Certifying the spin gap of a C₁₁H₁₁ radical with one square in the Hubbard model

The molecule is C₁₁H₁₁, with the SMILES [CH2]C1=CC(=C)C1=C(C=C)C=C. Its 11 carbons, numbered in that order, have one π orbital each, and the 11 bonds are 1–2–3–4–5, 6–7–8–9, 10–11, 2–6, 4–6 and 7–10. The Hamiltonian is H = −t Σ hᵢⱼ + U Σ nᵢ↑nᵢ↓, where hᵢⱼ = Σσ (c†ᵢσ cⱼσ + h.c.) hops along a bond. Here t = 1 and U = 6, so energies are in units of t.

For 11 π electrons in this finite lattice model, E(S) is the lowest energy with total spin S. Which spin lies lowest, and by how much?

Bounds are rounded outwards (lower ones down, upper ones up). Gaps and percentages come from the rounded numbers.

The Hückel levels are ±2.414, ±1.732, ±1 (twice), ±0.414 and 0, so 11 free electrons leave an open shell, with one in the orbital at 0. That level is spanned by |1⟩ − |3⟩ + |5⟩. Atoms 1, 3, 5, 6, 8 and 10 form one sublattice, against five in the other, so Lieb's theorem gives S = 1/2, but not the size of the gap. The table has the first four of the six possible spins.

S | multiplets | free electrons | E(S) ≤ (Lanczos vector)
1/2 | 104,544 | −13.12 | −4.460
3/2 | 81,675 | −12.29 | −4.223
5/2 | 24,200 | −10.29 | −3.600
7/2 | 2,904 | −8.29 | −2.815

The trial states suggest Δ = E(3/2) − E(1/2) ≈ 0.237, but a positive lower bound on Δ needs a lower bound on E(3/2) above −4.460. We minimize ⟨H⟩ over moments for which ⟨A†B⟩ is a positive semidefinite matrix, and verify the dual solution in interval arithmetic. The sector enters as ⟨A†Z⟩ = 0 for Z = Σnᵢ − 11 and the total Sᶻ − S and S⁺, which annihilate a multiplet's top state. Moments are averaged over particle–hole conjugation and the four permutations of the atoms that preserve H. Rung 0 draws A and B from 1, cᵢσ, nᵢ, nᵢ↑nᵢ↓, cᵢ↑cᵢ↓ and the spins Sᵢ, and each later rung adds a family, all together with adjoints, spin-rotated images and i ↔ j.

rung | added | moments | seconds | E(1/2) ≥ | E(3/2) ≥ | Δ ≥ | Δ ≤
0 | – | 226 and 226 | 0.3 | −13.121 | −12.293 | −7.833 | 8.898
1 | nᵢ↓cᵢ↑ on the 11 atoms | 303 and 303 | 0.3 | −5.492 | −5.053 | −0.593 | 1.269
2 | Sᶻᵢcⱼ↑ + S⁻ᵢcⱼ↓ on the 11 bonds | 563 and 563 | 1.1 | −4.840 | −4.527 | −0.067 | 0.617
3 | Sᶻᵢcₖ↑ + S⁻ᵢcₖ↓ on the 13 pairs i, k two bonds apart | 1067 and 1067 | 4.2 | −4.650 | −4.400 | 0.060 | 0.427
4 | Sᶻᵢ(nⱼ↓ − ½)cⱼ↑ + S⁻ᵢ(nⱼ↑ − ½)cⱼ↓ on the 11 bonds | 1583 and 1583 | 9.5 | −4.572 | −4.349 | 0.111 | 0.349
5 | c†c and cc on all 55 pairs (the D, Q and G conditions) | 3189 and 3189 | 67 | −4.564 | −4.329 | 0.131 | 0.341
6 | Sᵢ×Sⱼ on the 11 bonds | 3549 and 3549 | 84 | −4.549 | −4.313 | 0.147 | 0.326
7 | nᵢcⱼ↑ on the 11 bonds | 4109 and 4109 | 99 | −4.542 | −4.303 | 0.157 | 0.319

Rung 3 is the first to prove Δ > 0, and the last bracket is 68% as wide as the expected gap. For the other spins, rung 2 without the condition on S⁺ gives E(S) ≥ −3.904 for all S ≥ 5/2. So the ground state is a doublet, and these bounds put every other spin at least 0.157 higher. The differences of each rung's two lower bounds, 0.439, 0.313, 0.250, 0.223, 0.235, 0.236 and 0.239 from rung 1 on, are only estimates. At rung 4, a rotation-invariant mixture with only ⟨S²⟩ ≥ 15/4 has 757 moments and gives E(3/2) ≥ −4.571, a loss of 0.222. Keeping Sᶻ = 3/2 but dropping the condition on S⁺ gives −4.350, a loss of 0.001.

Some uncertified moments at rung 7, beside the symmetry-averaged trial states', are:

moment | S = 1/2, optimum | S = 1/2, trial | S = 3/2, optimum | S = 3/2, trial
⟨Sᶻ₁⟩ | 0.236 | 0.244 | 0.326 | 0.333
⟨Sᶻ₂⟩ | −0.117 | −0.124 | −0.132 | −0.164
⟨Sᶻ₃⟩ | 0.246 | 0.258 | 0.331 | 0.347
⟨Sᶻ₆⟩ | 0.115 | 0.114 | 0.257 | 0.295
⟨Sᶻ₇⟩ | −0.078 | −0.082 | 0.114 | 0.140
⟨Sᶻ₈⟩ | 0.044 | 0.042 | −0.025 | −0.051
⟨Sᶻ₉⟩ | −0.054 | −0.057 | 0.229 | 0.241
⟨h₁₂⟩ | 0.868 | 0.876 | 0.796 | 0.814
⟨h₂₃⟩ | 0.656 | 0.643 | 0.617 | 0.604
⟨h₂₆⟩ | 0.555 | 0.515 | 0.634 | 0.619
⟨h₆₇⟩ | 0.856 | 0.850 | 0.509 | 0.396
⟨h₇₈⟩ | 0.604 | 0.564 | 0.738 | 0.733
⟨h₈₉⟩ | 1.001 | 1.021 | 0.837 | 0.845
electrons per orbital at −1.000 | 1.523 | 1.521 | 1.469 | 1.472
electrons per orbital at −0.414 | 1.336 | 1.342 | 1.122 | 1.087
electrons per orbital at 0.000 | 1.000 | 1.000 | 1.000 | 1.000
electrons per orbital at 0.414 | 0.664 | 0.658 | 0.878 | 0.913
electrons per orbital at 1.000 | 0.477 | 0.479 | 0.531 | 0.528

For other values of U the first rungs give these lower bounds on Δ.

U | E(1/2) ≤ | E(3/2) ≤ | difference | rung 1 | rung 2 | rung 3 | rung 4
1 | −10.694 | −10.054 | 0.640 | 0.495 | 0.577 | 0.594 | 0.613
2 | −8.739 | −8.230 | 0.509 | 0.109 | 0.352 | 0.391 | 0.427
4 | −6.040 | −5.704 | 0.336 | −0.423 | 0.058 | 0.147 | 0.196
8 | −3.493 | −3.315 | 0.178 | −0.603 | −0.107 | 0.035 | 0.083
16 | −1.832 | −1.745 | 0.087 | −0.429 | −0.097 | 0.022 | 0.045